Proving the ground-state spin of a linear trimer of e_g ions with eight electrons as the crystal field varies

The cluster has six orbitals and eight electrons, with model parameters in eV:
- ions A, B and C: orbitals z² and x²−y² at ε = 0, with z² raised by 0.3; U = 4, J = 0.8
Each atom has Σ εᵢnᵢ + U Σ nᵢ↑nᵢ↓, plus Kanamori's (U − 5J/2)nᵢnⱼ − 2J Sᵢ·Sⱼ + J(c†ᵢ↑c†ᵢ↓cⱼ↓cⱼ↑ + h.c.) for each pair of its orbitals. The hopping −t Σσ (c†ᵢσ cⱼσ + h.c.) has t = 1.4 for A(z²)–B(z²) and B(z²)–C(z²); t = 0.35 for A(x²−y²)–B(x²−y²) and B(x²−y²)–C(x²−y²).

Let H(λ) be this Hamiltonian with λ eV added to the levels of A(z²), B(z²) and C(z²). E(S) is the finite model's lowest energy with eight electrons and total spin S. Which spin is lowest at each point of 0 ≤ λ ≤ 3?

Lower bounds are rounded down, intervals where the spin is proved are rounded inwards, and those that contain a crossing outwards. Percentages come from the printed intervals.

Values on a grid prove nothing in between, but each E is a minimum of functions linear in λ, and so is concave. It therefore lies above the chord through any two lower bounds, between their points, and below the straight line ⟨H(λ)⟩ of any one trial state, whose slope is that state's occupation of the raised orbitals. The lower bounds below come from verified Cholesky factorizations (the numbers of multiplets are 105 for S = 0 and 105 for S = 1; 0.3 s in all), and the lines from the lowest state at each point, rounded upwards.

λ | E(0) ≥ | line above E(0) | E(1) ≥ | line above E(1) | other spins ≥
0 | 15.7780 | 15.7781 + 4.0034λ | 15.8619 | 15.862 + 4.0048λ | 16.7586
0.15 | 16.3785 | 15.7782 + 4.0027λ | 16.3891 | 15.9372 + 3.0137λ | 17.3586
0.165 | 16.4385 | 15.7782 + 4.0026λ | 16.4343 | 15.9372 + 3.0135λ | 17.4186
0.4 | 17.2763 | 16.0725 + 3.0099λ | 17.1422 | 15.9378 + 3.0111λ | 18.3586
1 | 19.0811 | 16.0746 + 3.0067λ | 18.9476 | 15.9403 + 3.0074λ | 20.7586
1.5 | 20.4740 | 17.3968 + 2.0516λ | 20.4508 | 15.9425 + 3.0056λ | 22.5050
1.53 | 20.5355 | 17.3987 + 2.0503λ | 20.5409 | 15.9426 + 3.0055λ | 22.5950
3 | 23.5224 | 17.4613 + 2.0205λ | 24.5437 | 18.4883 + 2.0185λ | 27.0050

The lines above E(0) from λ = 1.53 and 3 meet at λ ≈ 2.10067, at a height of 21.7057. The nearest rival chord, under E(1), is at 22.0948 there and clears both ends too, so S = 0 on that whole interval. Between λ = 1.53 and 1.5, the chord under E(1) minus the line 17.3987 + 2.0503λ above E(0) goes from 0.005241 to −0.02335, which gives S = 0 from 1.53 down to 1.52451. Between λ = 0.165 and 0.15, the chord under E(0) minus the line 15.9372 + 3.0135λ above E(1) goes from 0.0040725 to −0.010725, which gives S = 1 from 0.165 down to 0.16088. The points were chosen one at a time, each near the middle of a long stretch that was still open. Using every interval's chords and the lines from its two ends, they decide this much:

point added | proved | share of the range left open
0 and 3 | S = 0 on (0, 0.07) and (1.84, 3) | 59%
1 | S = 0 on (0, 0.09) and (1.69, 3); S = 1 on (0.55, 1.16) | 33%
1.5 | S = 0 on (0, 0.09) and (1.54, 3); S = 1 on (0.55, 1.52) | 16%
0.4 | S = 0 on (0, 0.1) and (1.54, 3); S = 1 on (0.22, 1.52) | 4.7%
0.15 | S = 0 on (0, 0.16) and (1.535, 3); S = 1 on (0.169, 1.523) | 0.70%
1.53 | S = 0 on (0, 0.1605) and (1.5246, 3); S = 1 on (0.1687, 1.5242) | 0.29%
0.165 | S = 0 on (0, 0.16062) and (1.52451, 3); S = 1 on (0.16088, 1.52422) | 0.018%

The singlet and the triplet cross somewhere in 0.16062 ≤ λ ≤ 0.16088. At λ = 0.165 their lines' slopes are 4.0026 and 3.0135, so raising λ favours the triplet. The triplet and the singlet cross somewhere in 1.52422 ≤ λ ≤ 1.52451. At λ = 1.53 their lines' slopes are 3.0055 and 2.0503, so raising λ favours the singlet.